Zero-point isotope shift between ³⁹K¹²C and ³⁹K¹³C

The ⁴Σ⁻ state of ³⁹K¹²C, not rotating and with electron spin ignored, is modelled in cm⁻¹ on the whole line by

H = −2.64593 d²/dx² + V, V = 11150y² + 400y³ + 200y⁴ − 200y⁵, y = 1 − e⁻ˣ < 1.

Here x = 1.2(r − 2.567) for a bond length r in Å, and the reduced mass 9.17446 u gives the kinetic coefficient K = 2.64593. V was fitted to B3LYP/def2-TZVPP energies from 2.21 to 3.19 Å (rms error 4 cm⁻¹ about its unrounded minimum) and made to keep a single well outside that range; the rounded numbers define H.

For ³⁹K¹³C (reduced mass 9.74962 u) V is the same and K = 2.48984. With E(K) the lowest eigenvalue, bound Δ = E(2.64593) − E(2.48984), and the rms spread of r in ³⁹K¹²C. All claims are about this model, not about experiment.

Bounds, including derived ones and any figure marked "at least", are rounded outwards (lower ones down, upper ones up). Percentages of Δ come from the printed bounds, and ⟨V⟩ is the printed upper bound less the kinetic energy.

Sturm's theorem gives V ≥ 11033(y + 0.00024)² − 0.06, a Morse curve, so at each K used below

E(K) ≥ 1.00024√(11033K) − K/4 − 0.06.

This is 170.177 for ³⁹K¹²C and 165.099 for ³⁹K¹³C. The state exp(−px − be⁻ˣ) has kinetic energy Kp/2. For ³⁹K¹²C, p = 64.53 and b = 65 give 85.37093 and ⟨V⟩ ≈ 85.78731, so E ≤ 171.15824, with energy variance 0.4926. For ³⁹K¹³C, p = 66.53 and b = 67 give 82.82453 and ⟨V⟩ ≈ 83.22596, so E ≤ 166.05049, with energy variance 0.4408. From V ≥ 11000y², the next levels are at least 505.8 and 490.8. Temple's inequality subtracts 0.4926/334.64 and 0.4408/324.75, leaving the lower bounds 171.15676 and 166.04912.

Subtracting gives 4.1 ≤ Δ ≤ 6.1 with the Morse bound. But H is linear in K, so E(K) is concave, and the slope Δ/0.15609 lies between those of chords reaching a distance h further out on either side, to fictitious masses. Errors in E are then multiplied by 0.15609/h, while curvature costs more as h grows. With h = 0.4, the Morse formula gives E(3.04593) ≥ 182.541 and E(2.08984) ≥ 151.299, so

(182.541 − 171.15824)/0.4 ≤ Δ/0.15609 ≤ (166.05049 − 151.299)/0.4, or 4.4 ≤ Δ ≤ 5.8.

The table repeats this with three grades of bound on E, each also calculated at the fictitious masses. The last multiplies the trial state by a sextic in y (6 ms per mass), which gives [171.1577191, 171.1577192] and [166.0500087, 166.0500088] for the two real ones.

Δ from | Morse | Temple | Temple, 7 functions
subtraction | [4.1, 6.1] | [5.1062, 5.1092] | [5.1077103, 5.1077105]
h = 1 | [4.4, 6.0] | [4.6, 5.9] | [4.6, 5.9]
h = 0.4 | [4.4, 5.8] | [4.85, 5.42] | [4.85, 5.42]
h = 0.1 | [3.4, 6.7] | [4.98, 5.25] | [4.98, 5.25]
h = 0.02 | [−3, 13] | [5.01, 5.21] | [5.02, 5.20]
h = 0.005 | [−26, 35] | [4.98, 5.23] | [5.02, 5.19]

With the Morse bound, chords at h = 0.4 narrow the width from 39% of Δ to 27%. With Temple's, subtraction (0.059% of Δ) beats the best chords (3.9%, at h = 0.02). With 7 functions, subtraction (3.9×10⁻⁶% of Δ) beats the best chords (3.3%, at h = 0.005). The table's best ends give 5.1077103 ≤ Δ ≤ 5.1077105 cm⁻¹. The harmonic rule √11150·(√2.64593 − √2.48984) = 5.14334 is too high by at least 0.035; less the Morse term 0.15609/4 it is 5.10432, too low by at least 0.0033.

The slope dE/dK is ⟨−d²/dx²⟩. Chords to K = 2.64593 ± 0.003, with 11 functions, put it between 32.2203 and 32.2388, so Heisenberg's inequality gives Var x ≥ 1/(4·32.2388). In the other direction, the sum rule Σₙ(Eₙ − E₀)|x₀ₙ|² = 2.64593 gives Var x ≤ 2.64593/(E₁ − E₀). From V ≥ 11070(y + 0.002)² − 4, E₂ ≥ 836, and Lehmann's method with 10 functions proves E₁ − E₀ ≥ 338.638. Dividing by the scale 1.2 Å⁻¹, the rms spread of r in ³⁹K¹²C lies in [7.338, 7.367] pm. A grid solution has 7.353 pm, with 0.73% of the sum rule beyond n = 1 (both uncertified). The harmonic value 7.3136 pm is too low by at least 0.024 pm.

Gaps and ratios use the printed bounds unless stated. Intermediate decimals and uncertified values are each rounded from full precision, but the Morse term is subtracted from the harmonic rule as printed.